Lower bounds from spin-reflection positivity for an acyclic C₁₀H₁₂ non-Kekulé diradical in the Pariser–Parr–Pople model

The molecule is C₁₀H₁₂, with the SMILES [CH2]C(=CC=C)C=C([CH2])C=C. Its 10 carbons, numbered in that order, have one π orbital each, and the nine bonds are 1–2–3–4–5, 6–7–8, 9–10, 2–6 and 7–9. The Hamiltonian is H = −t Σ hᵢⱼ + U Σ nᵢ↑nᵢ↓ + Σ Vᵢⱼ(nᵢ − 1)(nⱼ − 1), where hᵢⱼ = Σσ (c†ᵢσ cⱼσ + h.c.) hops along a bond. Here t = 2.4 eV and U = 8 eV. The geometry is idealized as flat, with bonds of 1.4 Å and 120° angles; 6–2–3–4, 3–2–6–7, 2–3–4–5, 2–6–7–9 and 6–7–9–10 are trans. The last sum has each pair of atoms once. At r Å apart, Vᵢⱼ is the screened form U/(2√(1 + 0.6117r²)) rounded to 0.01 eV, which at the shortest distances gives 2.70 eV at 1.40 Å, 1.87 eV at 2.42 Å and 1.66 eV at 2.80 Å.

E(M) is the lowest energy of this finite lattice model with 10 π electrons and Sᶻ = M, that is, with total spin at least M. We certify these energies and the spin gap.

Bounds are rounded outwards (lower ones down, upper ones up), unless marked ≈. Differences and percentages come from the printed numbers, and errors marked < are rounded up.

Atoms 1, 3, 5, 6, 8 and 9 form one sublattice, against four in the other, and we start from half the difference, M = 1. Exchange particles and holes for the down spins, with a sign on one sublattice. A state becomes a 210×210 matrix W, indexed by the occupations a of six up electrons and b of six down holes. H acts as L(W) = TW + WT + D∘W, where T is the spinless hopping, ∘ multiplies entries, and D(a, b) = ½Σᵢⱼ Vᵢⱼ(aᵢ − bᵢ)(aⱼ − bⱼ) with Vᵢᵢ = 8 eV. Moving one electron from atom 1 to 2 costs D = 8 − 2.7 = 5.3 eV. The matrix V has no eigenvalue below 4.68 eV, so the cross term −a·Vb is minus a Gram matrix.

Replacing a Hermitian W by |W| can't raise that term and changes no other, so some lowest state has W₀ ⪰ 0 (Lieb). If W ≻ 0 and L(W) ⪰ eW, then E(1) tr(W₀W) = tr(W₀L(W)) ≥ e tr(W₀W). This matrix form of Barta's bound needs only 210×210 factorizations for 44,100 amplitudes. The Hückel levels are ±5.013, ±4.034, ±2.758, ±1.683 and 0 (twice) eV. W = 1 has L(W) = 2T, so the lowest six give e ≈ 2×(−13.488) = −26.976 eV. The best determinant found gives −15.39334 eV and a converged Lanczos vector −16.95226 eV. Errors below are measured from the latter, as shares of the correlation energy between the two, 1.55892 eV.

The matrix exp(−βT) is a projected spin-density-wave state, and multiplying its entries by exp(−gD), a Jastrow factor, keeps it positive (β and g are in 1/eV). With tr W² = 1 and δ = 10⁻⁷ added to the diagonal, the largest e and the Rayleigh quotient bracket E(1) (a dash is below −100):

β | g = 0 | g = 0.02 | g = 0.05 | g = 0.07 | g = 0.1
0.2 | [−19.1, −13.4] | [−19.5, −12.9] | [−20.1, −12.0] | [−20.6, −11.3] | [−21.2, −10.2]
0.4 | [–, −15.4] | [−47, −15.6] | [−18.3, −15.5] | [−18.2, −15.3] | [−18.9, −14.5]
0.5 | [–, −15.3] | [−73, −15.8] | [−22.4, −16.09] | [−17.80, −15.99] | [−18.4, −15.5]
1 | [–, −14.7] | [–, −15.5] | [−44, −16.36] | [−32, −16.62] | [−23.6, −16.60]
2 | [–, −14.4] | [–, −15.2] | [−69, −16.19] | [−54, −16.53] | [−42, −16.62]
5 | [–, −14.3] | [–, −15.2] | [–, −16.14] | [–, −16.49] | [–, −16.60]

The best lower bound here, at β = 0.5 and g = 0.07, errs by 54%, and the best upper bound, at β = 2 and g = 0.1, by 21%. The latter state's own lower bound is worse than that of W = 1. Lanczos vectors grown from W = 1 needn't be positive, so δ is tuned for their lower bounds.

steps | least eigenvalue of W | δ | E(1) ≥ | error | E(1) ≤ | error
4 | −0.04 | 0.1 | −20.23 | 210% | −14.130 | 181%
8 | −0.01 | 0.1 | −19.06 | 135% | −16.536 | 27%
12 | −0.01 | 0.1 | −22.00 | 324% | −16.923 | 1.9%
16 | −5×10⁻⁴ | 0.01 | −19.14 | 140% | −16.9505 | 0.11%
24 | −3×10⁻⁵ | 3×10⁻⁴ | −17.37 | 27% | −16.95225 | 0.00064%
32 | −2×10⁻⁶ | 3×10⁻⁵ | −16.965 | 0.82% | −16.95226 | <0.0007%

After 84 Lanczos steps, W's eigenvalues begin 0.894, 0.232, 0.186, 0.183 and 0.139. With δ = 10⁻⁹ it proves −16.95227 ≤ E(1) ≤ −16.95226 eV, in 0.4 s. Other sectors go the same way.

M | size of W | free electrons | E(M) ≥ | E(M) ≤ | E(M) − E(M − 1)
0 | 252 | −26.976 | −16.9523 | −16.9522 | –
1 | 210 | −26.976 | −16.9523 | −16.9522 | [−0.0001, 0.0001]
2 | 120 | −23.610 | −14.9017 | −14.9016 | [2.0505, 2.0507]
3 | 45 | −18.094 | −11.3548 | −11.3547 | [3.5468, 3.5470]
4 | 10 | −10.026 | −6.1662 | −6.1661 | [5.1885, 5.1887]
5 | 1 | 0.000 | 0.0000 | 0.0000 | [6.1661, 6.1662]

So E(1) belongs to a triplet, no state lies more than 0.0001 eV below it, and the lowest state of higher spin is 2.0505 to 2.0507 eV above it, against 3.366 eV for free electrons.